Bounds on ground-state correlations in the spinless t–V model on the diamond lattice at n = 3/8

Spinless fermions move on an infinite three-dimensional lattice with sites A and B in each cell. Each cell's bonds, with the far end's cell offset in brackets, are A–B, B–A(1,0,0), B–A(0,1,0), B–A(0,0,1). Each site has four bonds.

  H = Σ_bonds [−t T_ij + V n_i n_j],

with T_ij = c†_i c_j + h.c. and n_i = c†_i c_i. Here t = 1 and V = 2. There are n = 3/8 fermions per site, or 3/4 per cell, and e is the ground-state energy per site. What can be proved about ⟨n(A000) n(B000)⟩ and ⟨T(A000,B000)⟩ and about other local means, in any ground state averaged over the translations and point symmetries of H? Sites are named by position, so B100 is site B of cell (1,0,0).

Bounds and proved ranges are rounded outwards (lower ends down, upper ends up), and a tiny safety margin can shift even round values. Percentages and ratios come from the printed numbers.

The state's expectation values (moments) have the given density, and obey four more kinds of constraint. Minimizing and maximizing a mean over all symmetric moments that do so is a semidefinite program, whose dual certifies the range.

Positivity: ⟨O†O⟩ ≥ 0 for every O on one bond, and for all linear combinations of the following. Operators are taken from windows: those of radius 0 to 3, counted in bonds, around the sites A000 B000 hold 2, 8, 26 and 56 sites. The largest supplies c_i. That of radius 2 supplies n_i; c†_i c_j; c_i c_j; ñ_i c_j. Here a pair i, j is a bond; ñ_i = n_i − ½. Adjoints are included. Positivity is also imposed for all O on the sites B000 A001 B001 A010 B010 A011. These involve 229 moments and give e ≥ −0.608.

Energy: a ground state lies below every trial state. Uncorrelated sites, filled at random, have energy 0.5625. A Hartree–Fock state in a doubled cell (densities that differ by up to 0.30 on equivalent sites) gives e ≤ −0.414. Separate rods holding 3/4 of the bonds, in matrix-product states of bond dimension 50, give e ≤ −0.371. So the moments' energy is held below −0.414.

Stationarity: ⟨[H, O]⟩ = 0 for every number-conserving O. A search among O of low degree gave one independent equation with no new moments.

Stability: the state is a ground state of H − μN for some chemical potential μ, so ⟨O†[H − μN, O]⟩ ≥ 0. This is imposed for linear combinations of one-site operators from the window of radius 2. Since μ is unknown, they have to conserve N. For Hermitian O it is the sum rule ⟨[O, [H, O]]⟩ ≥ 0:
  O = n(A000) gives 4⟨T(A000,B000)⟩ ≥ 0.

The table has the proved ranges as constraints are added, and then as some are weakened again.
constraints | ⟨n(A000) n(B000)⟩ | ⟨T(A000,B000)⟩ | seconds
single bonds and energy | 0.000 to 0.136 | 0.206 to 0.751 | <0.1
positivity and energy | 0.001 to 0.108 | 0.209 to 0.423 | 3
+ stationarity | 0.001 to 0.108 | 0.209 to 0.423 | 3
+ stability | 0.001 to 0.108 | 0.209 to 0.423 | 4
no energy ceiling | 0.000 to 0.376 | −0.001 to 0.423 | 2
no energy ceiling and no stability | 0.000 to 0.376 | −0.423 to 0.423 | 2
For ⟨n(A000) n(B000)⟩, stationarity leaves the range as it is. With no ceiling it is 3.5 times as wide. For ⟨T(A000,B000)⟩, stationarity leaves the range as it is. With no ceiling it is 2.0 times as wide, and there stability cuts 50% of the range.

With all constraints, the proved ranges are these, beside uncertified values.
mean | bonds apart | proved range | best trial state
⟨T(A000,B000)⟩ | 1 | 0.209 to 0.423 | 0.374
⟨T(A000,A001)⟩ | 2 | −0.069 to 0.147 | 0.071
⟨n(A000) n(B000)⟩ | 1 | 0.001 to 0.108 | 0.083
⟨n(A000) n(A001)⟩ | 2 | 0.106 to 0.314 | 0.162

The energy itself is known to 20% of the 0.977 gained over the uncorrelated sites: −0.608 ≤ e ≤ −0.414.